Raising a lower bound one operator at a time: 4 electrons in 4 orbitals of N-methylacetamide with its C1–N bond stretched to 3.40 Å

N-methylacetamide (C₃H₇NO, SMILES CNC(C)=O, with its heavy atoms numbered from the left), with its C1–N bond stretched from 1.44 to 3.40 Å. Bond lengths in Å: N–C3 1.35; C3–O 1.21. We keep 4 electrons in 4 localized RHF/6-31G orbitals, and freeze the other 36. Filled in the mean field: 1 = σ(C1–N), 2 = π(C3–O). Empty: 3 = σ*(C1–N), 4 = π*(N–C3–O).

Let a_p and b_p remove an up and a down electron from orbital p, and E_pq = a_p†a_q + b_p†b_q. Then H = Σ h_pq E_pq + ½ Σ (pq|rs) (E_pq E_rs − δ_qr E_ps) is defined by these rounded integrals, with h_pq = h_qp and (pq|rs) = (qp|rs) = (rs|pq). Any others are set to zero. That can drop small repulsion integrals, apart from their mean field, which we add to h. With that and the rounding, this H is only a model of the active space. Energies are in millihartree.
h11 = −1546, h22 = −1494, h33 = −902, h44 = −1080, h13 = 220, h24 = −49
(11|11) = 586, (11|22) = 222, (11|33) = 334, (11|44) = 305, (22|22) = 612, (22|33) = 158, (22|44) = 475, (33|33) = 480, (33|44) = 186, (44|44) = 527
(13|13) = 117, (14|14) = 13, (24|24) = 127, (34|34) = 2
(11|13) = −150, (11|24) = −33, (22|13) = −35, (22|24) = 113, (33|13) = 60, (33|24) = −11, (44|13) = −69, (44|24) = −28
(12|14) = −2, (13|24) = 14, (14|34) = −4

E₀ is the lowest energy of this finite-basis H for 4 electrons with total spin 0. ⟨H⟩ is linear in the moments γ_pq = ⟨E_pq⟩ and Γ(pq|rs) = ⟨E_pq E_rs⟩ − δ_qr γ_ps, the spin-free one- and two-electron reduced density matrices (RDMs). As H is real, we can take the state to be real, with γ_pq = γ_qp and Γ(pq|rs) = Γ(rs|pq) = Γ(qp|sr). Minimizing ⟨H⟩ over all values of the moments that meet a chosen set of necessary conditions is a semidefinite program, and gives a lower bound (the variational 2-RDM method, or bootstrap).

Our operators are the excitations E_pq, the triplet excitations M_pq = √6 b_p†a_q, the singlet pairs S_pq = b_q a_p + b_p a_q, the triplet pairs T_pq = √6 a_q a_p, the hole pairs S† and T†, and c_p = √2 a_p and c†. The square roots only clear fractions. Averaging a state over all directions of its spin leaves γ and Γ unchanged, so we always do so, for trial states too. Then γ and Γ determine the averages of our operators' products. Normal ordering gives
⟨E_pq†E_rs⟩ = δ_pr γ_qs + Γ(qp|rs)
⟨M_pq†M_rs⟩ = 3δ_pr γ_qs − Γ(qp|rs) − 2Γ(qs|rp)
⟨S_pq†S_rs⟩ = Γ(pr|qs) + Γ(ps|qr)
⟨T_pq†T_rs⟩ = Γ(pr|qs) − Γ(ps|qr)
For holes, add 2δ_pq w_rs + 2δ_rs w_pq − δ_ps w_rq − δ_rq w_ps to each Γ(pq|rs), where w = δ − γ.

The N-representability conditions that we impose are:
- Sum rules, two for the number of electrons and one for the total spin: R = Σ γ_pp − 4, R_pq = Σ_r Γ(pq|rr) − 3γ_pq and V_pq = Σ_r Γ(pr|rq) are zero.
- Box bounds: 0 ≤ γ_pp ≤ 2, 0 ≤ Γ(pp|qq) ≤ 4, and any other γ is within ±1 and Γ within ±2.
- ⟨A†A⟩ ≥ 0 for each single operator A above.
- The square O†O has ⟨O†O⟩ ≥ 0 for every real combination O of the operators in a chosen basis, so that their moment matrix ⟨A†B⟩ is positive semidefinite. It has a block for each type of operator, and the constant 1 counts as type E. Complete blocks give the P (S, T), Q (S†, T†) and G (E, M) conditions.

This H is small enough to diagonalize, so we do that first. To make a trial state, we take the main kets of the exact lowest state, and optimize and round their amplitudes. This trial state, which we don't normalize, gives an upper bound. In its kets, pq creates the singlet pair a_p†b_q† + a_q†b_p†, and pp creates a_p†b_p†.
ψ = 100|11 22⟩ − 17|22 33⟩ − 13|11 44⟩ + 9|13 22⟩ − 4|11 24⟩ + 3|33 44⟩ − 2|13 24⟩ − 2|13 44⟩ + |24 33⟩
Its energy is U ≈ −4031.012, and its correlation energy, counted from its first ket, is 37. The orbitals hold 1.93, 1.96, 0.07 and 0.04 electrons. By the gap we mean U minus the lower bound, and by a gain or loss a rise or fall of the lower bound. We also solve with complete blocks beforehand, and use that bound and E₀ to judge our progress and decide when to stop.

We start with the operators that come nearest to annihilating ψ, those whose ⟨A†A⟩ in ψ is under 0.7 times its average over all states with this number and spin:
Block E: all but the constant, E11, E22, E31, E32, E41 and E42
Block M: all but M31, M32, M41 and M42
Block S: all but S11, S12 and S22
Block S†: all but S33†, S34† and S44†
Block T: all but T12
Block T†: all but T34†
Block c: c3, c4
Block c†: c1†, c2†
The bound is then −4564.

At each step we look for single operators or small groups that would rule out the current minimizer, and shortlist them, mainly by cheap estimates that use ψ. We try each candidate by solving again, and keep the one that raises the bound most per operator. Those that we show or work through are picked afterwards: the winner, and a sample that favours large gains and violations. Choices are made before rounding, and ties or very near ties are broken arbitrarily. Gains, losses and computed bounds follow from the rounded gaps, so a very small gain or loss shows as zero. Moments, matrix entries, weights and other diagnostics are each rounded from unrounded values, so they can disagree in the last digits, or show as zero when small. Numbers are computed in floating point unless they are called proved. Proved bounds are rounded outwards, and the windows between them come from the printed numbers, as do percentages. By the minimizer we mean the optimal moments, taken near their analytic centre if they aren't unique.

The dual solution is a certificate: it writes ⟨H⟩ as the bound plus nonnegative terms, such as weighted squares. A term's slack is its value in ψ, so the slacks add up to the gap and show where the bound, or ψ, falls short. In a tight certificate, an operator's square can therefore have a large weight only if the operator nearly annihilates ψ. A certificate's split into squares isn't unique, so squares that we quote in different places can come from different splits.

Step 1. The gap is 533. We try 16 candidates.
Terms with most slack, taking at most one from each block: 127(2 + Γ(24|24)) has 221; 117(2 + Γ(13|13)) has 196.
The off-diagonal moments that lower the minimizer's energy most, relative to ψ, are Γ(24|24) = −2 (−0.26 in ψ; coefficient 127 in ⟨H⟩, counting every term with this moment), Γ(13|13) = −2 (−0.33 in ψ; coefficient 117 in ⟨H⟩), γ13 = 0 (0.15 in ψ; coefficient 440 in ⟨H⟩) and Γ(13|24) = −2 (−0.07 in ψ; coefficient 28 in ⟨H⟩).
As a check, we then solve for each operator not yet in block E, with these gains: the constant → 0; E11 → 0; E22 → 0; E31 → 236; E32 → 0; E41 → 26; E42 → 274.
And for each not yet in block M: M31 → 210; M32 → 26; M41 → 52; M42 → 225.
And for each not yet in block S: S11 → 239; S12 → 0; S22 → 235.
And for each not yet in block S†: S33† → 215; S34† → 0; S44† → 259.
The same check in blocks T and T† gives only gains that round to zero.
The best of these is also the best of our candidates. We keep E42, which moves an electron from π(C3–O) to π*(N–C3–O). To see why E24 and E42 go together, note that E24|11 44⟩ = E42|11 22⟩. These kets have amplitudes −13 and 100 in ψ, so they cancel in E24 + 0.13 E42. Its square averages to 0.010 in ψ, against 0.044 for E24 alone. The new certificate has E42 in the square of E24 + 0.28 E42 + 0.22 E13 − 0.08 E33, with weight 224, and its cross terms with E42 supply all of the coefficient 127 of Γ(24|24) in ⟨H⟩.

Step 2. The gap is 259.0. We try 15 candidates, and show 7.
Slack in each block or other part of the certificate, leaving out any that rounds to zero: box bounds 222, E 15, M 11, S 4, S† 7.
Terms with most slack: 117(2 + Γ(13|13)) has 196.
(a) The minimizer has Γ(14|14) = −2 (0.00 in ψ; coefficient 13 in ⟨H⟩), γ11 = 1.97, γ44 = 0.09, Γ(11|44) = 0.16 and Γ(14|41) = −0.07. For O = M14 − 0.6 M41,
⟨O†O⟩ = [3γ44 − 2Γ(11|44) − Γ(14|41)] + 0.36[3γ11 − 2Γ(11|44) − Γ(14|41)] + 3.6Γ(14|14) = 0.02 + 2.04 − 7.20 = −5.14, against 2.1 in ψ.
Adding M41 would constrain Γ(14|14), whose box-bound term has slack 26. It gains 25.3.
(b) The minimizer has Γ(13|13) = −2 (−0.33 in ψ; coefficient 117 in ⟨H⟩), γ33 = 0.03, Γ(11|33) = 0.01 and Γ(13|31) = 0.01. For O = M13 − 0.6 M31,
⟨O†O⟩ = [3γ33 − 2Γ(11|33) − Γ(13|31)] + 0.36[3γ11 − 2Γ(11|33) − Γ(13|31)] + 3.6Γ(13|13) = 0.06 + 2.12 − 7.20 = −5.02, against 1.1 in ψ.
Adding M31 would constrain Γ(13|13), whose box-bound term has slack 196. It gains 170.7.
(c) For O = E13 + 0.6 E31,
⟨O†O⟩ = [γ33 + Γ(13|31)] + 0.36[γ11 + Γ(13|31)] + 1.2Γ(13|13) = 0.04 + 0.71 − 2.40 = −1.65, against 0.40 in ψ.
Adding E31 would constrain Γ(13|13), whose box-bound term has slack 196. It gains 172.4.
Gains from other candidates: S11 → 227.4; S22 → 12.0; S33† → 196.9; S44† → 39.7.
We keep S11, which takes a singlet pair from σ(C1–N). Note that S33|22 33⟩ = S11|11 22⟩. These kets have amplitudes −17 and 100 in ψ, so they cancel in S33 + 0.17 S11. Its square averages to 0.0003 in ψ, against 0.11 for S33 alone. The new certificate has S11 in the square of S33 + 0.24 S11 + 0.11 S44 − 0.06 S24, with weight 122, and its cross terms with S11 supply all of the coefficient 117 of Γ(13|13) in ⟨H⟩.

If a square averages to −v at the minimizer, forcing it up to zero should raise the bound by about kv²/2, where k is its stiffness. A new operator often gains more than that, since it allows other squares too. One extra solve gives the stiffness of every square: 1/k = gᵀ(∇²Φ)⁻¹g, where g is the gradient of that average with respect to the independent moments, and Φ = −μ Σ log det is the interior-point solver's barrier, summed over the blocks and scalar inequalities, at the central path's point with μ = gap/200. These estimates can be a poor guide, so we leave them out at steps where box bounds account for much of the gap, and out of a step's table, or its set of worked examples, if that has an estimate far above the gap.

Step 3. The gap is 31.6. We try 16 candidates, and show 6.
Slack by part: E 17.4, M 4.2, S 3.9, S† 6.1.
Terms with most slack: the square of E24 + 0.32 E42 + 0.22 E13 + … with weight 199 has 15; the square of S22† + 0.52 S24† + … with weight 100 has 5.
The minimizer has Γ(24|24) = −0.56 (−0.26 in ψ; coefficient 127 in ⟨H⟩), γ22 = 1.88, γ44 = 0.12, Γ(22|44) = 0.05 and Γ(24|42) = 0.05. For O = M24 − 0.3 M42,
⟨O†O⟩ = [3γ44 − 2Γ(22|44) − Γ(24|42)] + 0.09[3γ22 − 2Γ(22|44) − Γ(24|42)] + 1.8Γ(24|24) = 0.21 + 0.49 − 1.01 = −0.31, against 0.17 in ψ.
Adding M42 would give the enlarged matrix the lowest eigenvalue −0.33, whose eigenvector's square has stiffness 17, which suggests a gain of 0.9. It gains 7.1.
Other candidates:
add | lowest eigenvector of the enlarged matrix | eigenvalue −v | eigenvector's square in ψ | k | kv²/2 | gain
1 | 0.9 E24 + 0.3 E42 − 0.2 E33 + 0.2 + … | −0.052 | 0.060 | 390 | 0.5 | 1.2
E31 | 0.6 E24 + 0.6 E13 − 0.3 E44 + 0.2 E31 + … | −0.083 | 0.057 | 750 | 2.6 | 4.0
S22 | 0.9 S44 + 0.3 S22 + 0.1 S24 + 0.05 S11 + … | −0.29 | 0.11 | 140 | 5.9 | 9.7
S44† | 0.9 S22† + 0.3 S44† − 0.2 S24† + 0.2 S11† + … | −0.32 | 0.11 | 180 | 9.2 | 15.5
T12 | 0.8 T14 + 0.6 T23 − 0.2 T34 + 0.1 T12 | −0.026 | 0.10 | 34 | <0.1 | 0.0
We keep S44†, which puts a singlet pair into π*(N–C3–O). Note that S22†|11 44⟩ = S44†|11 22⟩. These kets have amplitudes −13 and 100 in ψ, so they cancel in S22† + 0.13 S44†. Its square averages to 0.00075 in ψ, against 0.070 for S22† alone. The new certificate has S44† in the square of S22† + 0.16 S44† + 0.16 S24† − 0.11 S13† + …, with weight 116, and its cross terms with S44† supply 76 of the coefficient 127 of Γ(24|24) in ⟨H⟩.

Step 4. The gap is 16.06. We try 17 candidates, and show 11.
Terms with most slack: the square of E24 + 0.55 E13 + 0.3 E42 + 0.24 E44 + … with weight 85 has 7.1; the square of M34 + 0.88 M14 + 0.6 M12 + 0.05 M43 + … with weight 30 has 4.0.
(a) The minimizer has Γ(24|24) = −0.33 (−0.26 in ψ; coefficient 127 in ⟨H⟩), Γ(44|44) = 0.023 (0.035 in ψ) and Γ(22|22) = 1.91. For O = S44 + 0.2 S22,
⟨O†O⟩ = 2Γ(44|44) + 0.08Γ(22|22) + 0.8Γ(24|24) = 0.046 + 0.153 − 0.264 = −0.065, against 0.018 in ψ.
Adding S22 would give eigenvalue −0.085 and stiffness 710, so we expect 2.6. It gains 4.06.
(b) The minimizer has Γ(13|24) = −0.39 (−0.07 in ψ; coefficient 28 in ⟨H⟩), Γ(14|41) = 0.028 (−0.04 in ψ; coefficient 13 in ⟨H⟩), γ22 = 1.92, γ44 = 0.064, Γ(11|44) = 0.068, Γ(14|23) = 0, Γ(22|33) = 0.12 and Γ(23|32) = −0.04. For O = M14 − 0.1 M32,
⟨O†O⟩ = [3γ44 − 2Γ(11|44) − Γ(14|41)] + 0.01[3γ22 − 2Γ(22|33) − Γ(23|32)] + 0.2[2Γ(13|24) + Γ(14|23)] = 0.028 + 0.056 − 0.156 = −0.072, against 0.046 in ψ.
Adding M32 would give eigenvalue −0.16 and stiffness 0.59, so we expect 0.01. It gains 1.27.
(c) The minimizer has Γ(13|24) = −0.39 (−0.07 in ψ; coefficient 28 in ⟨H⟩). For A = E24, B = E13, C = E31 and D = E42,
⟨A†A⟩ = γ44 + Γ(24|42) = 0.07
⟨A†B⟩ = Γ(13|42) = 0.04, ⟨B†B⟩ = γ33 + Γ(13|31) = 0.12
⟨A†C⟩ = Γ(13|24) = −0.39, ⟨B†C⟩ = Γ(13|13) = −0.40, ⟨C†C⟩ = γ11 + Γ(13|31) = 1.91
⟨A†D⟩ = Γ(24|24) = −0.33, ⟨B†D⟩ = Γ(13|24) = −0.39, ⟨C†D⟩ = Γ(13|42) = 0.04, ⟨D†D⟩ = γ22 + Γ(24|42) = 1.93
So O = A + 0.9B + 0.4C + 0.3D has ⟨O†O⟩ = −0.28, against 0.14 in ψ.
Adding E31 would give eigenvalue −0.13 and stiffness 560, so we expect 4.7. It gains 4.94.
Gains from other candidates: E11 → 0.42; E32 → 0.35; M31 → 1.08; M31 and M42 → 1.26; M41 → 0.47; S12 → 0.00; S33† → 3.27; T34† → 0.75.
We keep E31, which moves an electron from σ(C1–N) to σ*(C1–N). Note that E13|22 33⟩ = E31|11 22⟩. These kets have amplitudes −17 and 100 in ψ, so they cancel in E13 + 0.17 E31. Its square averages to 0.036 in ψ, against 0.091 for E13 alone. The new certificate has E31 in the square of E24 + 0.47 E13 + 0.19 E42 + 0.1 E31 + …, with weight 81, and its cross terms with E31 supply 17 of the coefficient 28 of Γ(13|24) in ⟨H⟩.

Step 5. The gap is 11.12. We try 13 candidates, and show 8.
Slack by part: E 5.0, M 3.3, S 1.1, S† 1.7.
(a) The minimizer has Γ(13|13) = −0.385 (−0.33 in ψ; coefficient 117 in ⟨H⟩), Γ(13|31) = −0.003 (0.017 in ψ; coefficient 117 in ⟨H⟩), γ13 = 0.19 (0.15 in ψ; coefficient 440 in ⟨H⟩), γ11 = 1.91, γ33 = 0.106, Γ(11|11) = 1.86 and Γ(11|13) = 0.21. For O = E13 + 0.2 E31 − 0.1 E11,
⟨O†O⟩ = [γ33 + Γ(13|31)] + 0.04[γ11 + Γ(13|31)] + 0.01[γ11 + Γ(11|11)] + 0.4Γ(13|13) − 0.2[γ13 + Γ(11|13)] − 0.04Γ(11|13) = 0.103 + 0.076 + 0.038 − 0.154 − 0.080 − 0.008 = −0.025, against 0.0048 in ψ.
Adding E11 would give eigenvalue −0.049 and stiffness 900, so we expect 1.1. It gains 1.41.
(b) The minimizer has Γ(11|11) = 1.861 (1.91 in ψ), γ11 = 1.912 and Γ(33|33) = 0.08. For O = S11† + 0.2 S33†,
⟨O†O⟩ = [4 − 4γ11 + 2Γ(11|11)] + 0.04[4 − 4γ33 + 2Γ(33|33)] + 0.8Γ(13|13) = 0.074 + 0.149 − 0.308 = −0.085, against 0.0035 in ψ.
Adding S33† would give eigenvalue −0.11 and stiffness 120, so we expect 0.73. It gains 4.97.
(c) The minimizer has Γ(24|24) = −0.35 (−0.26 in ψ; coefficient 127 in ⟨H⟩), Γ(44|44) = 0.024 (0.035 in ψ) and Γ(22|22) = 1.90. For O = S44 + 0.2 S22,
⟨O†O⟩ = 2Γ(44|44) + 0.08Γ(22|22) + 0.8Γ(24|24) = 0.048 + 0.152 − 0.280 = −0.080, against 0.018 in ψ.
Adding S22 would give eigenvalue −0.10 and stiffness 630, so we expect 3.2. It gains 5.81.
Gains from other candidates: E22 → 2.03; E41 → 0.11; M41 → 0.30; M42 → 0.87; T12 → 0.33.
We keep S22, which takes a singlet pair from π(C3–O). Note that S44|11 44⟩ = S22|11 22⟩. These kets have amplitudes −13 and 100 in ψ, so they cancel in S44 + 0.13 S22. Its square averages to 0.00075 in ψ, against 0.070 for S44 alone. The new certificate has S22 in the square of S44 + 0.96 S24 + 0.2 S22 + 0.19 S13 + …, with weight 50, and its cross terms with S22 supply 40 of the coefficient 127 of Γ(24|24) in ⟨H⟩.

Step 6. The gap is 5.31. We try 13 candidates, and show 9.
Terms with most slack: the square of M34 + 0.73 M21 + 0.52 M12 + 0.48 M14 + … with weight 13 has 2.5; the square of E34 + 0.63 E12 − 0.59 E21 − 0.41 E43 + … with weight 10 has 0.8.
add | eigenvector | −v | in ψ | k | kv²/2 | gain
E11 | 0.8 E13 − 0.5 E24 − 0.3 E44 − 0.1 E11 + … | −0.025 | 0.011 | 1800 | 0.56 | 0.68
E22 | 0.8 E13 − 0.5 E24 − 0.3 E44 − 0.1 E22 + … | −0.024 | 0.0080 | 2400 | 0.69 | 0.70
M31 | 0.6 M13 + 0.4 M33 − 0.4 M22 − 0.2 M31 + … | −0.010 | 0.0054 | 0.42 | <0.01 | 0.05
M31, M42 | 0.7 M13 + 0.6 M24 − 0.2 M31 − 0.2 M11 + … | −0.025 | 0.0091 | 0.024 | <0.01 | 0.06
M41 | 0.8 M21 + 0.5 M43 + 0.1 M34 − 0.07 M41 + … | −0.020 | 0.094 | 38 | 0.01 | 0.11
M42 | 0.6 M33 − 0.5 M13 − 0.5 M24 + 0.1 M42 + … | −0.0085 | 0.0060 | 0.37 | <0.01 | 0.00
S33† | 0.9 S11† + 0.3 S13† + 0.2 S33† + … | −0.017 | 0.0014 | 410 | 0.06 | 0.09
T12 | 0.8 T14 + 0.6 T23 − 0.1 T34 + 0.08 T12 | −0.029 | 0.10 | 41 | 0.02 | 0.17
T34† | 0.8 T23† + 0.6 T14† − 0.1 T12† + 0.08 T34† | −0.029 | 0.10 | 41 | 0.02 | 0.17
We keep E22, which counts the electrons in π(C3–O). The sum E22 + E44 counts the electrons in π(C3–O) and π*(N–C3–O) together, and that number fluctuates much less than its parts: its variance is 0 in ψ, against 0.073 for E22 alone. The new certificate has E22 in the square of E13 − 0.5 E24 − 0.3 E44 − 0.1 E22 + …, with weight 35.

Step 7. The gap is 4.61. We try 11 candidates, and show 7.
Slack by part: E 1.51, M 1.95, S 0.57, S† 0.58.
add | eigenvector | −v | in ψ | k | kv²/2 | gain
E11 | 0.6 E11 − 0.6 E22 − 0.4 E44 + 0.4 E33 + … | −0.014 | 0.0043 | 3600 | 0.35 | 0.81
E41 | 0.7 E21 + 0.6 E43 − 0.3 E34 − 0.07 E41 + … | −0.0074 | 0.038 | 70 | <0.01 | 0.08
M31 | 0.9 M13 − 0.3 M22 + 0.3 M44 − 0.2 M31 + … | −0.018 | 0.0020 | 2.0 | <0.01 | 0.39
M41 | 0.9 M21 + 0.4 M43 + 0.2 M34 − 0.05 M41 + … | −0.014 | 0.090 | 47 | <0.01 | 0.05
S33† | S11† + 0.2 S33† + … | −0.038 | 0.0011 | 840 | 0.61 | 1.14
T12 | 0.8 T14 + 0.6 T23 + 0.07 T12 − 0.03 T34 | −0.0090 | 0.10 | 320 | 0.01 | 0.03
T34† | 0.8 T23† + 0.6 T14† + 0.07 T34† − 0.03 T12† | −0.0090 | 0.10 | 320 | 0.01 | 0.03
We keep S33†, which puts a singlet pair into σ*(C1–N).

With 7 operators added, the bound is −4034.48 and the gap is 3.47. We stop here, because little is left to gain in this way.

To judge what completing one block would gain, we can add up kv²/2 over the negative eigenvectors that it would have at the last minimizer:
block | lowest eigenvalue | Σ kv²/2 | gain
E | −0.013 | 0.05 | 0.30
M | −0.026 | 0.12 | 0.34
S | −0.0035 | <0.01 | 0.07
S† | −0.0025 | <0.01 | 0.03
T | −0.020 | <0.01 | 0.12
T† | −0.020 | <0.01 | 0.12
Completing every block, which gives all of P, Q and G, would leave a gap of 2.912. Adding the T1 and T2 conditions as well, ⟨O†O + OO†⟩ ≥ 0 for every cubic O, would leave 0.204.

To see which of the first 6 choices still matter, we take each out of the final basis in turn:
operators | gain when added | loss if removed now
E42 | 274 | 5.93
S11 | 227.4 | 2.05
S44† | 15.5 | 4.68
E31 | 4.94 | 7.42
S22 | 5.81 | 0.84
E22 | 0.70 | 1.75

For a proof in whole numbers, we take the conditions that we chose, and leave out operators or split blocks wherever that loses little. We then search for whole numbers near their sum-of-squares certificate for 20⟨H⟩, by lattice reduction and simulated annealing, having found nothing good enough for 4⟨H⟩ or 10⟨H⟩. Each Gram matrix Z below is given by its lower triangle. It is positive semidefinite, since in Gaussian elimination every pivot is positive, and so Σ Z_AB ⟨A†B⟩ ≥ 0.

E34: 132
E14: −80 72
E12: 51 −40 27
E21: −16 10 −8 3
Pivots: 132, 24, 3.8, 0.29

E24: 3972
E13: 347 2454
E33: 363 844 308
E44: −561 −786 −300 308
E42: 598 119 77 −105 92
E31: 161 406 146 −142 35 70
E22: 155 −217 −63 48 17 −31 28
Pivots: 3972, 2424, 2.6, 3.5, 0.11, 0.07, 0.01

M34: 271
M43: 74 27
M12: 51 16 12
Pivots: 271, 6.8, 1.8

S33: 1573
S44: 119 548
S13: 454 −15 250
S24: 8 230 0 131
S11: 222 33 52 4 33
S22: 9 96 −6 42 4 17
Pivots: 1573, 539, 114, 30, 0.03, 0.01

S22†: 2043
S11†: 0 1660
S13†: 6 −1326 1104
S24†: 1332 −29 32 919
S44†: 240 32 −25 153 29
S33†: −9 160 −123 −8 2 16
Pivots: 2043, 1660, 45, 50, 0.02, 0.02

Single squares, with |O|² = O†O: 3019|T24|² + 1281|T24†|²
Sum rules: −13493 R + 3252 R11 − 904 R13 + 1212 R22 − 1320 R24 + 2074 R33 + 2842 R44 − 778 V11 + 760 V22 − 760 V33 + 966 V44
Subtract the averages of all these from 20⟨H⟩. For example, these coefficients of 20⟨H⟩ split as follows:
γ13: 8800 = 292 (E) + 5796 (S†) + 2712 (sum rules)
γ24: −1960 = 20 (E) − 5940 (S†) + 3960 (sum rules)
Γ(11|13): −6000 = 208 (S) − 5304 (S†) − 904 (sum rules)
Γ(11|24): −1320 = −1320 (sum rules)
Γ(13|13): 2340 = 812 (E) + 888 (S) + 640 (S†)
Γ(13|22): −1400 = −496 (E) − 904 (sum rules)
Γ(13|31): 2340 = 2524 (E) + 250 (S) + 1104 (S†) − 1538 (sum rules)
Γ(13|33): 2400 = 1980 (E) + 1816 (S) − 492 (S†) − 904 (sum rules)
Γ(22|24): 4520 = 344 (E) + 168 (S) + 5328 (S†) − 1320 (sum rules)
Γ(24|24): 2540 = 1196 (E) + 384 (S) + 960 (S†)
The remainder is −80696 + 6Γ(11|44), which by the box bounds is at least −80696.
So E₀ ≥ −80696/20. The computed bound was −4034.48, so this shorter proof gives up 0.32.

With the trial state, we have proved −4034.80 ≤ E₀ ≤ −4031.01, a window of 3.79, or 10% of ψ's correlation energy. Our earlier diagonalization gave E₀ ≈ −4031.21, so the lower bound is off by 3.59 and the upper by 0.20.